The Ising ferromagnet in a field on a three-dimensional net with coordination 3, 5 and 6, from its Lee–Yang zeros

The infinite net has sites A to E in each cell (r₁,r₂,r₃). The bonds are A–B(0,−1,0), A–D, A–E(−1,0,−1), B–C, B–D, B–D(0,0,−1), B–E(0,1,0), B–E(0,1,−1), C–D(1,0,0), C–E, D–E and their translates, where a bare letter means cell 0. Relative to all spins up, each bond of unlike spins has weight u = e^(−2βJ) = 3/5, and each down spin z = e^(−2βh) = 2/3. Bound p = lim (ln Z)/N per site.

Bounds, including that on the zeros' angle, are rounded outwards (lower ones down, upper ones up). Gaps come from the printed numbers.

By Lee and Yang all zeros lie at z = e^(iθ), so p is the mean of g(x) = ½ ln(1/9 + (2/3)x) over x = 2 − 2cos θ in [0, 4], and g's derivatives alternate in sign. The cluster expansion p = Σ bₖzᵏ gives cₖ = ⟨cos kθ⟩ = −k bₖ, and then ⟨x⟩ = 2 − 2c₁, ⟨x²⟩ = 6 − 8c₁ + 2c₂, and so on.

A cell has two sites of coordination 3, two sites of coordination 5 and one site of coordination 6, eleven bonds, no triangles and three four-rings. Expanding the density of down spins on Weitz's tree of self-avoiding walks gives, per cell of five sites:
5b₁ = 2u³ + 2u⁵ + u⁶, so c₁ ≈ −0.1268
5b₂ = 3u⁶ + 2u⁷ − 3u⁸ + 2u⁹ − 2u¹⁰ − 4u¹¹ − (1/2)u¹², so c₂ ≈ −0.05521
5b₃ = 2u⁷ + u⁸ − (4/3)u⁹ + 16u¹⁰ − 10u¹¹ − 27u¹² + 8u¹³ − 4u¹⁴ − (10/3)u¹⁵ + 14u¹⁶ + 6u¹⁷ + (1/3)u¹⁸, so c₃ ≈ −0.04307
5b₄ = 6u¹⁰ + 32u¹¹ − (57/2)u¹² − 32u¹³ + 44u¹⁴ − 130u¹⁵ − (93/2)u¹⁶ + 190u¹⁷ + 21u¹⁸ − 18u¹⁹ + 46u²⁰ − 34u²¹ − 43u²² − 8u²³ − (1/4)u²⁴, so c₄ ≈ −0.03383
5b₅ = 6u¹¹ + 28u¹² − 28u¹³ + 91u¹⁴ + (392/5)u¹⁵ − 656u¹⁶ − 38u¹⁷ + 732u¹⁸ − 474u¹⁹ + 379u²⁰ + 1098u²¹ − 808u²² − 676u²³ + 173u²⁴ − (988/5)u²⁵ − 35u²⁶ + 222u²⁷ + 96u²⁸ + 10u²⁹ + (1/5)u³⁰, so c₅ ≈ −0.03074
The next cₖ are about −0.0259, −0.0232, −0.0205, −0.0186.

For k = 0, 1, …, the moments mₖ = ⟨xᵏ⟩ begin 1, 176068/78125, then about 6.90426, 23.2287, 81.7352, 295.281. The means of (4 − x)xᵏ begin 136432/78125, then about 2.11042, 4.38837, 11.1795, 31.6593. These means, and the rules and series below, use the unrounded cₖ.

A Gauss, Radau or Lobatto rule replaces the spectrum by a few weighted nodes with the same moments up to order K, fixing none, one or both ends of x's range as nodes. The others are the roots of a polynomial that is orthogonal under the weight which vanishes at those ends. The rule integrates a Hermite interpolant of g, whose remainder has one sign, so rules with a node at 0 give lower bounds and the others upper bounds.
K = 1: Lobatto gives 0.4366 g(0) + 0.5634 g(4) ≈ −0.480 + 0.288, so p ≥ −0.192.
   Gauss gives g(2.254), so p ≤ 0.240.
K = 2: Radau gives 0.26436 g(0) + 0.735637 g(3.06356) ≈ −0.2904 + 0.2821, so p ≥ −0.009.
   Radau gives 0.62559 g(1.2085) + 0.3744 g(4) ≈ −0.0272 + 0.1913, so p ≤ 0.165.
K = 3: Lobatto gives 0.1829 g(0) + 0.5284 g(2.079) + 0.2887 g(4) ≈ −0.201 + 0.107 + 0.147, so p ≥ 0.053.
   Gauss, from the roots of x² − 4.2015x + 2.5646, gives 0.4438 g(0.7411) + 0.5562 g(3.460) ≈ −0.111 + 0.246, so p ≤ 0.135.
K = 4: Radau, from the roots of x² − 5.090x + 5.287, gives 0.13614 g(0) + 0.40672 g(1.454) + 0.45714 g(3.636) ≈ −0.1496 + 0.0157 + 0.2126, so p ≥ 0.078.
   Radau, from the roots of x² − 3.1971x + 1.3508, gives 0.3382 g(0.5010) + 0.4317 g(2.696) + 0.2301 g(4) ≈ −0.1369 + 0.1395 + 0.1175, so p ≤ 0.121.

Gaps are relative to the last row's midpoint, p ≈ 0.104.
K | p ≥ | p ≤ | gap/p
5 | 0.090 | 0.114 | 23%
6 | 0.096 | 0.110 | 13%
7 | 0.1001 | 0.1073 | 6.9%
8 | 0.1019 | 0.1061 | 4.0%
9 | 0.1029 | 0.1054 | 2.4%
These rules and 9 exact moments took 3 s. Up to K = 2 the lower rules don't beat the trivial p ≥ 0. The cluster expansion begins with about 0.08456 + 0.01227 + 0.004254 + 0.001670 ≈ 0.1028. Over a range of z, until the bounds grow wide, K = 8 gives:
z | p ≥ | p ≤
1/10 | 0.012974 | 0.012975
1/4 | 0.033698 | 0.033700
1/2 | 0.07275 | 0.07310
2/3 | 0.1019 | 0.1061
3/4 | 0.115 | 0.127

The magnetization is M = ⟨(5/9)/(1/9 + (2/3)x)⟩. That function's derivatives have the opposite signs, so the K = 9 rules swap sides and give 0.705 ≤ M ≤ 0.752. The lowest node of the upper rule for p, x = 0.1485, proves that zeros come within 0.388 radians of z = 1.